Temple and Schur bounds for V₄ as a triangle with a dangling site

Sites 1, 2, 3 are V⁴⁺ (s = 1/2); site 4 is V³⁺ (s = 1). H = Σ J Sᵢ·Sⱼ over 4 bonds (model values, cm⁻¹):
J = 40 on 1–2
J = 36 on 1–3
J = 35 on 2–3
J = 20 on 3–4
Bound E(S), the lowest energy of total spin S, and find the ground state's spin.

Bounds are rounded outwards (lower ones down, upper ones up), and the terms of Schur's sum are rounded up. Errors and differences come from the printed numbers.

With S(…) summing spins, H is H₀ = 40 S₁·S₂ + 20 S(1,2,4)·S₃ plus V = 16 S₁·S₃ + 15 S₂·S₃. If S(1,2) and S(1,2,4) have spins a and b, H₀ has Kambe's levels ε = 20 a(a+1) − 10 b(b+1) + 10 S(S+1) − 37.5. Piece by piece,
  15 S₃·S(1,2) ≥ −15×(1/2)×(1 + 1) = −15
  S₁·S₃ ≥ −(1/2)×(1/2 + 1) = −0.75
Pairs in several pieces get their full J: 15 + 1 = 16 on 1–3. So V ≥ −15 − 0.75 = −15.75.

By Weyl, a sector's nth level is at least its nth ε − 15.75; ρ is this bound for n = 2. Its first Kambe state has ⟨H⟩ = η ≥ E, where each bond of V adds J × projection factors × the dot product of the groups it joins. V's squared elements w to other states follow from 6j symbols, and only nonzero ones are listed. Temple gives E ≥ η − Σw/(ρ − η) if η < ρ. The Schur complement gives E ≥ L if L < ρ and Σ w/(ε − 15.75 − L) ≤ η − L.

S = 1/2, 3 multiplets: (a, b) = (0, 1) at ε = −50, (1, 1) at −10, (1, 0) at 10.
  η = −50 + 0 + 0 = −50, and ρ = −25.75.
  To (1, 1) at −10: w = (16 − 15)²×1/8 = 0.125
  To (1, 0) at 10: w = (16 − 15)²×1/16 = 0.0625
  Temple: E ≥ −50 − 0.1875/24.25 ≥ −50.00774.
  Schur: L = −50.00657 works, as 0.125/24.25657 + 0.0625/44.25657 ≤ 0.005154 + 0.001413 = 0.006567 ≤ 0.00657.

S = 3/2, 3 multiplets: (a, b) = (0, 1) at ε = −20, (1, 2) at −20, (1, 1) at 20.
  η = −20 + 0 + 0 = −20. The lowest ε is degenerate, so Weyl's E ≥ −35.75 stands.

Diagonalization certifies −50.006310 ≤ E(1/2) ≤ −50.006309. Errors from that upper end, relative to η − E ≈ −50 + 50.006309 = 0.006309, with Schur and Ritz keeping the lowest Kambe states exactly:
  Weyl: ≥ −65.75 (249543%)
  Temple: ≥ −50.00774 (23%)
  1 state: ≥ −50.00657 (4.1%), ≤ −50 (100%)
  2 states: ≥ −50.00726 (15%), ≤ −50.00387 (39%)
Schur's bound holds at every size, but need not rise with it.
Second-order perturbation theory, −50 − 0.125/40 − 0.0625/60 ≈ −50.00417, is too high by 34% of η − E.

For other spins Weyl gives E(5/2) ≥ 14.25 from (1, 2). So S = 1/2 is lowest, by between −35.75 + 50.006309 = 14.256309 and −20 + 50.00631 = 30.00631 cm⁻¹.